Closed-walk bounds for the Γ-matrix Kitaev model on the square-kagome lattice with the diameters of its octagons, K = (1, 1, 1, 1)

Eight-level systems, each with seven anticommuting Hermitian matrices Γ that square to 1, sit on the infinite square-kagome lattice with the diameters of its octagons. Its 2D cell has six sites (A1, A2, B1 to B4), and B3(0,1) is B3 shifted by (0,1) cells. Each cell's 16 bonds form four symmetry classes:
class 1, K₁ = 1: A1–B1, A1–B2, A1–B3(0,1), A1–B4(0,1), A2–B1, A2–B2(−1,0), A2–B3, A2–B4(−1,0) (making a connected net)
class 2, K₂ = 1: B1–B2, B1–B3, B2–B4, B3–B4 (making squares)
class 3, K₃ = 1: A1–A1(1,0), A2–A2(0,1) (diameters, making chains)
class 4, K₄ = 1: B1–B4(−1,1), B2–B3(1,1) (diameters, making dimers)
A site uses a different Γ for each of its bonds in H = Σ K ΓᵢΓⱼ. Bound the ground-state energy per site, e, without assuming a flux sector.

Bounds are rounded outwards (lower ones down, upper ones up), and any percentage after “over” down. Gaps come from the printed bounds.

Kitaev's mapping turns H into free Majorana fermions with conserved bond signs uᵢⱼ = −uⱼᵢ = ±1. For the best signs, e = −⟨|ε|⟩/2, averaged over the eigenvalues ε of Mᵢⱼ = iKuᵢⱼ. Row sums show |ε| ≤ 6. The moments μₙ = ⟨εⁿ⟩ count closed walks, and odd loops cancel against their reverses. Let w₁, w₂ be the mean product of iu around these loops, from −1 (π flux) to 1:
w₁: A1–A1(1,0)–B1(1,0)–B4(0,1), four squares a cell
w₂: B1–B2–B4–B3, one square a cell
With ΣK² = 6 at A1 and 5 at B1,
  μ₂ = 16/3
  μ₄ = 52 + (16/3)w₁ + (4/3)w₂
  μ₆ = 1822/3 + 144w₁ + 32w₂ + 92v
where −1 ≤ v ≤ 1 averages the 46 further loops a cell that 6 steps can trace.

Cauchy–Schwarz gives e ≥ −√μ₂/2 ≥ −1.1548. An even polynomial that touches t = |ε| from above at 2 and 4 uses more:
  2816 + 1200t² − 48t⁴ + t⁶ − 3456t = (t − 2)²(t − 4)²(44 + 12t + t²) ≥ 0.
Averaging gives 3456⟨|ε|⟩ ≤ 21982/3 − 112w₁ − 32w₂ + 92v, which is at most 22690/3, at w₁ = −1, w₂ = −1 and v = 1. So e ≥ −11345/10368 > −1.0943.

For a trial sector, take u = 1 along each bond as listed, but −1 on A1–B3(0,1), A2–B4(−1,0), B1–B2, A2–A2(0,1), A1(0,1)–B3(0,2), A1(0,1)–B4(0,2), B1(0,1)–B3(0,1), A1(0,1)–A1(1,1) and B2(0,1)–B3(1,2), repeated by (1,0) and (0,2). Then w₁ = −1 and w₂ = −1, and this sector has μ₄ = 136/3 and μ₆ = 1378/3. Hölder's inequality gives e ≤ −√(μ₂³/μ₄)/2 ≤ −0.9146, and polynomials under |ε| of degree 8 and 60 give −1.0108 and −1.0513. An uncertified band sum is −1.0519.

Any even polynomial above |ε| on [0, 6] bounds e from below once every loop is given its worst flux. A linear program picks one of each degree, and Sturm's theorem checks it. The last two columns describe the uncertified optimum, and like the gap they use the loop relations.
degree | loop types | e ≥ | with loop relations | relative gap to −1.0513 | touches at t | w₁, w₂
2 | 0 | −1.1548 | −1.1548 | 9.8% | 2.3 | –
4 | 2 | −1.1271 | −1.1271 | 7.2% | 2.2, 6.0 | −1, −1
6 | 11 | −1.0918 | −1.0713 | 1.9% | 1.5, 3.4 | −0.77, −1
8 | 60 | −1.0918 | −1.0686 | 1.6% | 1.4, 3.2, 6.0 | −0.99, −1
10 | 501 | −1.0918 | −1.0626 | 1.1% | 1.3, 2.9, 3.7 | −0.89, −0.89
The 11420 loop relations at degree 10 are among the linear inequalities that follow when two loops' signs fix that of a third.

The best lower bound is the table's entry for degree 10 with loop relations, from a separate polynomial that isn't printed. So −1.0626 ≤ e ≤ −1.0513. At degree 10 with the loop relations, w₁ ≥ 0.33 would force e ≥ −1.0511, so over 33% of those squares have π flux; and w₂ ≥ 0.75 would force e ≥ −1.0512, so over 12% of those squares have π flux. The 0.0113 between the bounds is too wide for this energy argument to fix the sign of w₁ or w₂.